Saturation field of competing exchange on the ruby lattice with the short diagonals of its hexagons, J = (0.4, 1, −1)

Spins 1/2 sit on the infinite ruby lattice with the short diagonals of its hexagons. Its 2D cell has six sites (A1 to A6), and A2(1,0) is A2 shifted by (1,0) cells. Each cell's 18 bonds form three symmetry classes:
class 1, J₁ = 0.4: A1–A2(1,0), A1–A4(1,−1), A2–A4(0,−1), A3–A5(0,−1), A3–A6(1,−1), A5–A6(1,0) (making triangles)
class 2, J₂ = 1: A1–A3, A1–A5, A2–A3, A2–A6, A4–A5, A4–A6 (making hexagons)
class 3, J₃ = −1: A1–A2, A1–A4, A2–A4, A3–A5, A3–A6, A5–A6 (short diagonals, making triangles)
H = Σ J Sᵢ·Sⱼ − h Σ Sᶻᵢ counts each bond once, with ħ = 1. Bound h*, the least h at which the fully polarized state is a ground state.

Bounds are rounded outwards (lower ones down, upper ones up), and a tiny safety margin can shift even round values. Gaps come from the printed bounds.

Let p₁, p₂, p₃ average the singlet projector Π = 1/4 − S·S by class, and n average ν = 1/2 − Sᶻ. A cell's energy exceeds the polarized state's by −2.4 p₁ − 6p₂ + 6p₃ + 6hn. Since 0 ≤ Πᵢⱼ ≤ νᵢ + νⱼ, and the antiferromagnetic couplings sum to 2.8 at A1, h* ≤ 2.8.

Give a magnon, or one flipped spin, the amplitudes u = −7, −7, 8, −8, 7, 7 on A1, A2, A3, A4, A5, A6, changing sign with each step along the second axis. A bond's Π is then (Δu)²/2, and by class Σ(Δu)² is 4 × 15² = 900, 2 × 14² + 4 × 15² = 1292 and 4 × 1² = 4. So h* ≥ (0.4 × 900 + 1292 − 4)/(2 × 324) = 206/81 > 2.543.

This optimized state lies below the polarized one for h under its entry, by interval arithmetic.
state | h* ≥
one magnon, with Bloch phases (120°, −120°) per cell | 2.599
A search for compact bound states of two, three or four magnons found none that beats one magnon.

Spread the coefficients of −2.4 p₁ − 6p₂ + 6p₃ + 6hn over a cluster to make an operator W, perhaps with added terms whose weights cancel over equivalent places. If W ≥ 0, then summing its symmetry copies shows that no state lies below the polarized one, so h* ≤ h. Here is one of 12 clusters tried with tuned weights, the best trade-off of bound and simplicity in its size range:
I, a class-1 triangle with four of its twelve neighbours: A1, A2(1,0), A4(1,−1), A3, A6(1,−1), A5, A5(1,−1)
The table has the best h at which a search by Newton's method certified each, to 0.001, with the number of free weights in brackets.
cluster | sites | equal weights | tuned weights | added pair terms | added three-site terms | gap relative to 2.599 | seconds
I | 7 | 3.485 | 2.601 (6) | 2.601 (16) | 2.601 (38) | 0.077% | 0.9

At h = 2.61, number the sites of I from 1 to 7 and share out these weights evenly:
Π, class 1, total −2.4: −1.6 over 1–2, 2–3; −0.8 over 1–3; 0 over 4–5
Π, class 2, total −6: −3 over 1–4, 3–5; −3 over 1–6, 3–7
Π, class 3, total 6: 6 over 4–6, 5–7
ν, total 15.66: 8.4 over 1, 3; 1.2 over 2; 3.06 over 4, 5; 3 over 6, 7
With 1 to 6 flipped spins, W's lowest levels are 0.0059, 0.17, 0.89, 1.8, 2.8, 8.5, and no other sector of flipped spins goes below the least of them. Interval Cholesky factorization proves W ≥ 0.0058 outside the polarized state, where it vanishes, so h* ≤ 2.61. The table's 2.601 comes from a separate certificate at that h, with the weights tuned to seven decimals.

The best upper bound is the table's entry for I with tuned weights, whose certificate isn't printed. So 2.599 ≤ h* ≤ 2.601. The two sides are only 0.002 apart.